⁹⁷Cd in the p3/2–f5/2–p1/2–g9/2 shell model with a contact force, spin 1/2

⁹⁷Cd is modelled as 20 protons and 21 neutrons outside an inert ⁵⁶Ni core, in the finite basis of the orbits 1p3/2, 0f5/2, 1p1/2 and 0g9/2 at ε = 0, 0.8, 1.1 and 3.5 MeV. They interact only through the contact force −C b³ δ(r₁ − r₂), for oscillator orbitals of length b, with C = 40 MeV for pairs of isospin 0 and 50 MeV for isospin 1. Bound E, the lowest of the 35 levels with spin I = 1/2 and either parity.

After allowing for any numerical error, bounds are rounded outwards (lower ones down, upper ones up). Gaps come from the printed numbers, and each set of other percentages is rounded to sum to 100%, counting any unlisted rest.

Some diagonal elements of the interaction V, in MeV:
p1/2–p1/2, J = 0, 1: −0.90, −0.72
p1/2–g9/2, J = 4, 5: −0.51, −0.28 (T = 0) and 0, −0.29 (T = 1)
g9/2–g9/2, J = 0…9: −2.39, −0.99, −0.58, −0.43, −0.30, −0.35, −0.18, −0.38, −0.10, −0.69
Between J = 0 pairs in p3/2, f5/2, p1/2, g9/2, V ≈ [−1.80, −0.84, −1.27, −1.01; −0.84, −1.82, −0.59, −1.96; −1.27, −0.59, −0.90, −0.71; −1.01, −1.96, −0.71, −2.39].

Average over all determinants of protons (p3/2)⁴ (f5/2)⁶ (p1/2)² (g9/2)⁸, neutrons (p3/2)⁴ (f5/2)⁶ (p1/2)² (g9/2)⁹. Pair counts times means of the unrounded V, isospin 0 then 1, are 10·(−0.86431) + 18·(−0.60021) for p3/2–p3/2, 24·(−0.41072) + 72·(−0.17114) for p3/2–f5/2, 8·(−1.08038) + 24·(−0.45016) for p3/2–p1/2, 34·(−0.38195) + 102·(−0.15915) for p3/2–g9/2, 21·(−0.62538) + 45·(−0.36480) for f5/2–f5/2, 12·(−0.41072) + 36·(−0.17114) for f5/2–p1/2, 51·(−0.60801) + 153·(−0.25334) for f5/2–g9/2, 3·(−0.72026) + 3·(−0.90032) for p1/2–p1/2, 17·(−0.38195) + 51·(−0.15915) for p1/2–g9/2 and 39.6·(−0.52203) + 96.4·(−0.26585) for g9/2–g9/2. With Σε = 73.5, this centroid, taken without regard to spin, is −192.97.

H is the sum over 820 pairs of V + (ε₁ + ε₂)/40, whose lowest eigenvalues, with their (J, T), are at least −5.058 (0⁺, 1), −2.720 (1⁺, 0), −1.823 (2⁻, 0), −1.602 (0⁺, 1), −1.599 (2⁺, 1), −1.511 (1⁺, 0), −1.115 (3⁺, 0) and −1.073 (4⁻, 0). So E ≥ 820·(−5.058) ≥ −4147.56. By Sasaki's bound one pair state holds at most (41 − 1)/2 = 20 pairs, so filling the multiplets gives E ≥ 60·(−5.058) + 60·(−2.720) + 100·(−1.823) + 60·(−1.602) + 300·(−1.599) + 60·(−1.511) + 140·(−1.115) + 40·(−1.073) ≥ −1514.48.

Minimizing ⟨H⟩ over two-body density matrices that obey necessary conditions gives a lower bound. Coupled to good angular momentum, the matrix has 133 entries, with ⟨I²⟩ = 3/4 and ⟨T²⟩ ≥ 3/4. D, Q and G require ⟨O†O⟩ ≥ 0 for O = aa, a†a† and a†a, and T1 and T2 require ⟨O†O + OO†⟩ ≥ 0 for a†a†a† and a†a†a, in blocks labelled by the rank, parity and isospin of O. Where a row's optimum clearly violates a block not yet imposed, one is named.
conditions | blocks, largest size | E ≥ | gap | violated eigenvalue | time
D | 26, 6 | −2953.06 | 53700% | G(1⁺, 0): −66 | 60 ms
DQ | 52, 6 | −200.47 | 147% | G(9⁺, 0): −0.050 | 0.1 s
DG | 58, 9 | −201.50 | 168% | Q(3⁻, 0): −0.13 | 0.2 s
DQG | 84, 9 | −197.81 | 96% | T2(11/2⁺, 1/2): −0.0066 | 0.3 s
+T1 | 130, 34 | −197.81 | 96% | T2(11/2⁺, 1/2): −0.0066 | 1 s
+T2 | 181, 102 | −197.64 | 92% | – | 14 s
From above, diagonalization in the better parity sector (244 states, 2 s) gives −192.89. So −197.64 ≤ E ≤ −192.89 MeV, with the lower bound from the +T2 row, whose own certificate isn't printed. Gaps to that upper bound are shares of 5.14 MeV, the depth of V's lowest eigenvalue.

In the trial state, the DQG certificate's squares make up its gap of 4.92 MeV (G 90%, Q 10%). Of its 32 G blocks, these matter most. Listed, from unrounded values, are the lowest eigenvalue at the DQ optimum, the MeV lost if the block is dropped, its squares' value in the trial state, and the main transitions in its leading square.
block | eigenvalue | loss | value | transitions
(5⁺, 0) | −0.05 | 0.10 | 0.46 | 54% g9/2→g9/2, 46% f5/2→f5/2
(7⁺, 0) | −0.05 | 0.090 | 0.93 | 100% g9/2→g9/2
(1⁺, 0) | −0.03 | 0.065 | 0.02 | 42% f5/2→f5/2, 36% g9/2→g9/2, 9% p1/2→p3/2
(7⁻, 0) | −0.03 | 0.062 | 0.30 | 89% g9/2→f5/2, 11% f5/2→g9/2
(3⁻, 0) | −0.03 | 0.050 | 0.19 | 88% g9/2→p3/2, 6% g9/2→f5/2, 5% p3/2→g9/2
(3⁺, 0) | −0.03 | 0.047 | 1.76 | 48% f5/2→f5/2, 40% g9/2→g9/2, 5% f5/2→p1/2
(5⁻, 0) | −0.03 | 0.044 | 0.22 | 53% g9/2→p1/2, 32% g9/2→p3/2, 8% g9/2→f5/2
(9⁺, 0) | −0.05 | 0.044 | 0.36 | 100% g9/2→g9/2

The orbits' occupations (uncertified), and the number of pairs in the fullest J = 0 isotriplet:
optimum | p3/2 | f5/2 | p1/2 | g9/2 | pairs
DQ | 7.86 | 11.68 | 3.90 | 17.55 | 4.72
DQG | 7.95 | 11.82 | 3.96 | 17.27 | 3.85
+T1 | 7.95 | 11.82 | 3.96 | 17.27 | 3.85
+T2 | 7.95 | 11.83 | 3.96 | 17.25 | 3.82
diagonalization | 8.00 | 11.99 | 4.00 | 17.01 | 3.00

With ⟨H⟩ ≤ −192.89 added, the last rung proves that the lowest state has, on average, 6.73 to 8.00 nucleons in p3/2, 10.33 to 12.00 in f5/2, 2.67 to 4.00 in p1/2 and 16.99 to 18.99 in g9/2.